Sharing out the kinetic energy in H₅⁴⁺ as a crossed bow tie

Nucleus 1 (charge 1) is at (0,0,0); nuclei 2,3 (charge 1) are at height z = 3, 1.5 from the z axis, at azimuths 0° and 180°; nuclei 4,5 (charge 1) are at height z = −3, 1.5 from the z axis, at azimuths 90° and 270°. They are held fixed. An electron in ℝ³, at distances r₁, …, r₅ from them, has H = −½Δ − 1/r₁ − … − 1/r₅ in atomic units. How well do fragments of fewer than 5 nuclei bound its ground energy E from below?

Bounds are rounded outwards (lower ones down, upper ones up). Gaps, and the percentages of them closed, come from the printed bounds.

The point group D₂d makes the sites within {2–5} equivalent. The distances are
site | to 1 | to 2 | to 3 | to 4 | to 5
1 | 0 | 3.35 | 3.35 | 3.35 | 3.35
2 | 3.35 | 0 | 3 | 6.36 | 6.36

If H is an average of Hamiltonians with charges on fewer sites, E is at least the average of their ground energies, since H's ground state is a trial state for each of these fragments. If each fragment's weight is shared among its images under D₂d, it's enough to match the total charges 1 on {1} and 4 on {2–5}. Single atoms do best with charge 5 each and the weights 1/5 and 4/5, which gives E ≥ −12.5. For more sites, a search with linear programs picks weights, and charges in steps of 0.5. Pairs are certified in spheroidal coordinates, larger fragments by Birman–Schwinger.

With nearest-neighbour pairs:
−½Δ − 2.5/r₁ − 2.5/r₂ (sites 3.35 apart) ≥ −3.883, weight 2/5
−½Δ − 2.5/r₂ − 2.5/r₃ (sites 3 apart) ≥ −3.983, weight 3/5
The charges add up: (2/5)(2.5) = 1 on {1}; (2/5)(2.5) + (3/5)(5) = 4 on {2–5}. So E ≥ −(2/5)(3.883) − (3/5)(3.983) ≥ −3.943.

With all pairs:
−½Δ − 2.5/r₁ − 2.5/r₂ (sites 3.35 apart) ≥ −3.883, weight 2/5
−½Δ − 2.5/r₂ − 2.5/r₄ (sites 6.36 apart) ≥ −3.519, weight 3/5
The charges add up: (2/5)(2.5) = 1 on {1}; (2/5)(2.5) + (3/5)(5) = 4 on {2–5}. So E ≥ −(2/5)(3.883) − (3/5)(3.519) ≥ −3.665.

With triples:
−½Δ − 1.5/r₁ − 1.5/r₂ − 1.5/r₄ (sites 3.35, 3.35, 6.36 apart) ≥ −2.041, weight 2/9
−½Δ − 2/r₁ − 2/r₂ − 2/r₄ ≥ −3.214, weight 1/3
−½Δ − 1.5/r₂ − 1.5/r₃ − 1.5/r₄ (sites 3, 6.36, 6.36 apart) ≥ −1.949, weight 4/9
The charges add up: (2/9)(1.5) + (1/3)(2) = 1 on {1}; (2/9)(3) + (1/3)(4) + (4/9)(4.5) = 4 on {2–5}. So E ≥ −(2/9)(2.041) − (1/3)(3.214) − (4/9)(1.949) ≥ −2.392.

With quadruples:
−½Δ − 1/r₁ − 1/r₂ − 1/r₃ − 1/r₄ (sites 3.35, 3.35, 3.35, 3, 6.36, 6.36 apart) ≥ −1.472, weight 1/4
−½Δ − 1.5/r₁ − 1.5/r₂ − 1.5/r₃ − 1.5/r₄ ≥ −2.530, weight 1/2
−½Δ − 1/r₂ − 1/r₃ − 1/r₄ − 1/r₅ (sites 3, 6.36, 6.36, 6.36, 6.36, 3 apart) ≥ −1.245, weight 1/4
The charges add up: (1/4)(1) + (1/2)(1.5) = 1 on {1}; (1/4)(3) + (1/2)(4.5) + (1/4)(4) = 4 on {2–5}. So E ≥ −(1/4)(1.472) − (1/2)(2.530) − (1/4)(1.245) ≥ −1.945.

All 5 nuclei together, with 17 Sturmian shells each, give −1.7303 ≤ E ≤ −1.7266 in 3.0 s. Gaps are measured from −1.7266.
fragments | site sets tried | lower | gap/(−E) | previous gap closed | added time
atoms | 2 | −12.5 | 624% | – | –
nearest-neighbour pairs | 2 | −3.943 | 128% | 79% | 60 ms
all pairs | 3 | −3.665 | 112% | 13% | 40 ms
triples | 3 | −2.392 | 39% | 66% | 12 s
quadruples | 2 | −1.945 | 13% | 67% | 10 s

By weight, the chosen pairs are 5.16 apart, against 4.48 over all 10 pairs. Searching again without one pair and its equivalents takes −3.665 to −4.815 for {1,2} and −3.943 for {2,4}. The pair bound lets each fragment choose its own state, with these uncertified moments:
state | ⟨−½Δ⟩ | ⟨1/r⟩ at 1 | ⟨1/r⟩ at 2–5
{1,2}, charges 2.5, 2.5 | 3.06 | 1.39 | 1.39
{2,4}, charges 2.5, 2.5 | 3.12 | – | 1.33
all 5 | 0.46 | 0.862 | 0.332
On average they pay 3.10 of kinetic energy for 6.77 of attraction, where the real state pays 0.46 for 2.2.

The nuclei repel by at least 2.487, so the −2.392 from triples, unlike the atoms' bound, puts this geometry above −0.5, the energy of hydrogen and 4 distant bare nuclei.